Pairing of 16 active spin-½ fermions in momentum shells of a periodic square: quasi-spin bounds

Above five frozen levels, the model keeps five levels at ε = 0, 1, 2, 5, 8 (in model units), with room for Ω = 4, 4, 8, 8, 4 time-reversed pairs. All 16 spin-½ fermions are paired (seniority 0). With p_j pairs in level j, and S₊ = Σ S_j₊ creating a pair in any state,
H = 2 p₂ + 4 p₃ + 10 p₄ + 16 p₅ − G S₊S₋, G = 1.5.
Bound the lowest energy E in this sector.

Bounds are rounded outwards (lower ones down, upper ones up), and the terms that go into them to the safe side. Gaps come from the printed numbers, unless stated otherwise.

The levels are quasi-spins 2, 2, 4, 4, 2, with S_j₊S_j₋ = p_j(Ω_j − p_j + 1). The Fermi sea p = (4, 4, 0, 0, 0) gives E ≤ 8 − 1.5·(4·1 + 4·1) = −4. The total quasi-spin is ≤ 14, so its Casimir gives S₊S₋ ≤ 8·21 = 168 and E ≥ 8 − 1.5·168 = −244. The state φ that attains 168 fills each level to 2/7, and has energy (2/7)·184 − 252 ≤ −199.4.

Pair vibrations (RPA). Close the lowest two levels, with eight pairs and energy 8. Let b = S_j₋/√Ω_j above and S_j₊/√Ω_j below. Then b†b is at most the number of excitations and [b, b†] ≤ 1, so Bogoliubov's sum of squares for true bosons, if stable, still bounds H from below. Give the bosons the coupling 0.069, and bound the other 1.431 of G by the Casimir. The modes solve
4/z + 4/(z − 2) + 8/(4 − z) + 8/(10 − z) + 4/(16 − z) = 1/0.069.
At z = 2.83 the left side is at most 1.414 + 4.820 + 6.838 + 1.116 + 0.304 < 1/0.069, so this chemical potential is stable, and the roots below that are ≤ 0.3 and 2.83. Their shifts from the closed levels give the zero-point energy, so E ≥ 8 − (0.3 − 0) − (2.83 − 2) − 1.431·168 ≥ −233.6.

Schur complement. The state φ draws 8 of 28 places without replacement, so its energy variance is (8·20/27)·[1968/28 − (184/28)²] ≤ 160.61. Orthogonal to φ the quasi-spin is ≤ 13, so S₊S₋ ≤ 7·20 and H ≥ 8 − 1.5·140 = −202. With φ's energy rounded down, the lower root of (−199.43 − E)(−202 − E) = 160.61 gives E ≥ −213.5.

Two-level pieces. Write H as a sum of four pieces, each with one step of the spectrum and a share of G, so that E is at least the sum of their minima. With q pairs above level k, a piece is tridiagonal in q, for two quasi-spins that Perron–Frobenius makes maximal.
k | piece | quasi-spins | q | lowest ≥
1 | 2 q − 0.18 S₊S₋ | 2, 12 | 4 to 8 | −17.18
2 | 2 q − 0.225 S₊S₋ | 4, 10 | 0 to 8 | −27.19
3 | 6 q − 0.69 S₊S₋ | 8, 6 | 0 to 8 | −97.99
4 | 6 q − 0.405 S₊S₋ | 12, 2 | 0 to 4 | −63.09
Piece 1 has diagonal (−7.84, −9.08, −9.6, −9.4, −8.48) and off-diagonal −0.18·(20, √684, √756, √544). Shifted by 17.18, its pivots are 9.34, 6.71, 4.28, 2.05, 0.12 > 0.
Piece 4 has diagonal (−55.08, −46.65, −36.6, −24.93, −11.64) and off-diagonal −0.405·(√544, √756, √684, 20). Shifted by 63.09, its pivots are 8.01, 5.30, 3.09, 1.90, 17 > 0.
Summing all four, E ≥ −205.45.

Barta. No off-diagonal element of H is positive, so E is at least the least local energy Hψ/ψ of any ψ > 0. With the amplitude Π x_j^p_j on each placement of the 8 pairs, Hψ/ψ = Σ 2ε_j p_j − G[8 + (Σ p_j/x_j)(Σ (Ω_j − p_j) x_j)]. For x = 1, 0.95, 0.902, 0.784, 0.692, the five lowest of the 390 fillings p and the highest are
(0, 0, 0, 4, 4): 104 − 1.5·(8 + 10.8824·18.152) ≥ −204.31
(0, 0, 0, 5, 3): 98 − 1.5·(8 + 10.7129·18.06) ≥ −204.22
(4, 4, 0, 0, 0): 8 − 1.5·(8 + 8.2106·16.256) ≥ −204.21
(0, 0, 0, 8, 0): 80 − 1.5·(8 + 10.2041·17.784) ≥ −204.21
(4, 3, 1, 0, 0): 10 − 1.5·(8 + 8.2666·16.304) ≥ −204.17
(4, 0, 0, 0, 4): 64 − 1.5·(8 + 9.7804·17.288) ≥ −201.63
So E ≥ −204.31.

The projected BCS state (S₁₊ + 0.95 S₂₊ + 0.9 S₃₊ + 0.78 S₄₊ + 0.69 S₅₊)⁸|0⟩/8! has a squared norm of about 278944, the t⁸ coefficient of (1 + t)⁴ (1 + 0.9025 t)⁴ (1 + 0.81 t)⁸ (1 + 0.6084 t)⁸ (1 + 0.4761 t)⁴. It has ⟨p⟩ ≈ 1.42, 1.33, 2.46, 1.98, 0.814 and, from unrounded values, Σ 2ε_j⟨p_j⟩ ≤ 45.3238 and ⟨S₊S₋⟩ ≥ 165.63312, so E ≤ 45.3238 − 1.5·165.63312 ≤ −203.125. Barta's least and greatest local energies Hψ/ψ for a converged ψ > 0 (390 components, 30 ms) give −203.130 ≤ E ≤ −203.129, with ⟨p⟩ ≈ 1.42, 1.32, 2.46, 1.99, 0.806. That upper bound is a gain of 199.129 on the sea, of which this projected state misses 0.0020%.

The column G = 1.5 gives the gap from each lower bound above to −203.129, as a share of that gain. The other two use their own gains, and retuned, unrounded bounds.
method | G = 0.375 | G = 1.5 | G = 6 | time
Casimir | 111% | 21% | 4.8% | <1 ms
bosons | 74% | 15% | 3.6% | 0.1 s
Schur | 89% | 5.2% | 0.037% | <1 ms
two-level pieces | 19% | 1.2% | 0.066% | 60 ms
Barta | 8.8% | 0.59% | 0.031% | 40 ms